A trapped atom with Weyl spin–orbit coupling

A spin-½ particle in three continuum dimensions has H = ½p² + ½r² + σ·p, with Pauli matrices σ and ħ = m = 1. Enclose E, the third level of total angular momentum J = 5/2.

Bounds, including intermediate ones, are rounded outwards (lower ones down, upper ones up). Relative gaps and percentages come from the printed numbers.

The oscillator states (n, ℓ) in this sector have ℓ = 2 or 3, and energy 2n + ℓ + 3/2. The term in σ·p joins (n, 2) to (n, 3), with the squared element (n + 7/2), and (n, 3) to (n + 1, 2), with (n + 1). The sector is a chain with energies aᵢ and bonds bᵢ from i to i + 1:
i | n, ℓ | aᵢ | bᵢ²
0 | 0, 2 | 3.5 | 3.5
1 | 0, 3 | 4.5 | 1
2 | 1, 2 | 5.5 | 4.5
3 | 1, 3 | 6.5 | 2
4 | 2, 2 | 7.5 | 5.5
5 | 2, 3 | 8.5 | 3
6 | 3, 2 | 9.5 | 6.5
7 | 3, 3 | 10.5 | 4
8 | 4, 2 | 11.5 | 7.5
9 | 4, 3 | 12.5 | 5
10 | 5, 2 | 13.5 | 8.5
11 | 5, 3 | 14.5 | 6
12 | 6, 2 | 15.5 | 9.5
13 | 6, 3 | 16.5 | 7

Cutting the chain gives upper bounds. For lower bounds, Cauchy–Schwarz trades each bond b of the tail for shifts −w and −b²/w of its two sites. If the tail then stays above ε, there are at most as many levels below ε as negative pivots dᵢ = aᵢ − ε − bᵢ²/dᵢ₊₁.

Keep 6 sites, with w alternating between 1.1 and 1.6 from b₅ on. Site 6 becomes 9.5 − 1.6 − 3/1.1 ≥ 5.17, and site 7 becomes 10.5 − 1.1 − 6.5/1.6 ≥ 5.33. Every two sites these rise by 1.1 and 1.4. At ε = 5.06:
  d₅ = 3.44 − 1.1 ≈ 2.34
  d₄ = 2.44 − 5.5/2.34 ≈ 0.08957
  d₃ = 1.44 − 2/0.08957 ≈ −20.89
  d₂ = 0.44 + 4.5/20.89 ≈ 0.6554
  d₁ = −0.56 − 1/0.6554 ≈ −2.086
  d₀ = −1.56 + 3.5/2.086 ≈ 0.12
With two negative pivots, E ≥ 5.06. The plain cut at ε = 5.40 has
  d₅ = 3.1
  d₄ = 2.1 − 5.5/3.10 ≈ 0.3258
  d₃ = 1.1 − 2/0.3258 ≈ −5.04
  d₂ = 0.1 + 4.5/5.04 ≈ 0.993
  d₁ = −0.9 − 1/0.993 ≈ −1.907
  d₀ = −1.9 + 3.5/1.907 ≈ −0.065
With three negative pivots, E ≤ 5.40.

Keep 12 sites, with w alternating between 0.64 and 0.89 from b₁₁ on. Site 12 becomes 15.5 − 0.89 − 6/0.64 ≥ 5.2350000, and site 13 becomes 16.5 − 0.64 − 9.5/0.89 ≥ 5.1858426. Every two sites these rise by 0.44 and 0.88. At ε = 5.1041320:
  d₁₁ = 9.395868 − 0.64 ≈ 8.755868
  d₁₀ = 8.395868 − 8.5/8.755868 ≈ 7.42509046
  d₉ = 7.395868 − 5/7.42509046 ≈ 6.72247553
  d₈ = 6.395868 − 7.5/6.72247553 ≈ 5.28020756
  d₇ = 5.395868 − 4/5.28020756 ≈ 4.63832202
  d₆ = 4.395868 − 6.5/4.63832202 ≈ 2.99449915
  d₅ = 3.395868 − 3/2.99449915 ≈ 2.394031015
  d₄ = 2.395868 − 5.5/2.394031015 ≈ 0.09848757
  d₃ = 1.395868 − 2/0.09848757 ≈ −18.911263
  d₂ = 0.395868 + 4.5/18.911263 ≈ 0.63382144
  d₁ = −0.604132 − 1/0.63382144 ≈ −2.1818634
  d₀ = −1.604132 + 3.5/2.1818634 ≈ 0.0000014
With two negative pivots, E ≥ 5.1041320. The plain cut at ε = 5.1041365 has
  d₁₁ = 9.3958635
  d₁₀ = 8.3958635 − 8.5/9.3958635 ≈ 7.4912101
  d₉ = 7.3958635 − 5/7.4912101 ≈ 6.72841459
  d₈ = 6.3958635 − 7.5/6.72841459 ≈ 5.281187836
  d₇ = 5.3958635 − 4/5.281187836 ≈ 4.638458135
  d₆ = 4.3958635 − 6.5/4.638458135 ≈ 2.994535772
  d₅ = 3.3958635 − 3/2.994535772 ≈ 2.3940387671
  d₄ = 2.3958635 − 5.5/2.3940387671 ≈ 0.0984905102
  d₃ = 1.3958635 − 2/0.0984905102 ≈ −18.9106614
  d₂ = 0.3958635 + 4.5/18.9106614 ≈ 0.633824505
  d₁ = −0.6041365 − 1/0.633824505 ≈ −2.18186029
  d₀ = −1.6041365 + 3.5/2.18186029 ≈ −0.00000079
With three negative pivots, E ≤ 5.1041365.

In exact arithmetic, with gaps relative to the oscillator energy 1:
sites | first w | lower | upper | relative gap | seconds
3 | 2.4 | 3.4 | 6.6 | 3.2 | 0.04
4 | 1.7 | 4.1 | 6.1 | 2.0 | 0.03
5 | 2.6 | 4.88 | 5.86 | 0.98 | 0.03
6 | 1.1 | 5.06 | 5.40 | 0.34 | 0.04
8 | 0.79 | 5.103 | 5.124 | 0.021 | 0.03
10 | 0.68 | 5.10412 | 5.10458 | 4.6e-4 | 0.04
12 | 0.64 | 5.1041320 | 5.1041365 | 4.5e-6 | 0.04
15 | 0.82 | 5.1041321632 | 5.1041321648 | 1.6e-9 | 0.04

The eigenstate's weights on sites 0 to 11 are about 0.0669, 0.0491, 0.1224, 0.0015, 0.3175, 0.3046, 0.1019, 0.0308, 0.0044, 7.3e-4, 6.6e-5 and 7.4e-6 (uncertified). Second-order perturbation theory from site 2 gives 5.5 + 1/1 − 4.5/1 ≈ 2.000, which is below the best lower bound by 310% of 1.

The lowest level at four values of J:
J | without σ·p | lower | upper
1/2 | 1.5 | 0.52313 | 0.52314
3/2 | 2.5 | 1.18471 | 1.18472
5/2 | 3.5 | 1.90621 | 1.90623
7/2 | 4.5 | 2.66368 | 2.66369
Of these, J = 1/2 is the lowest.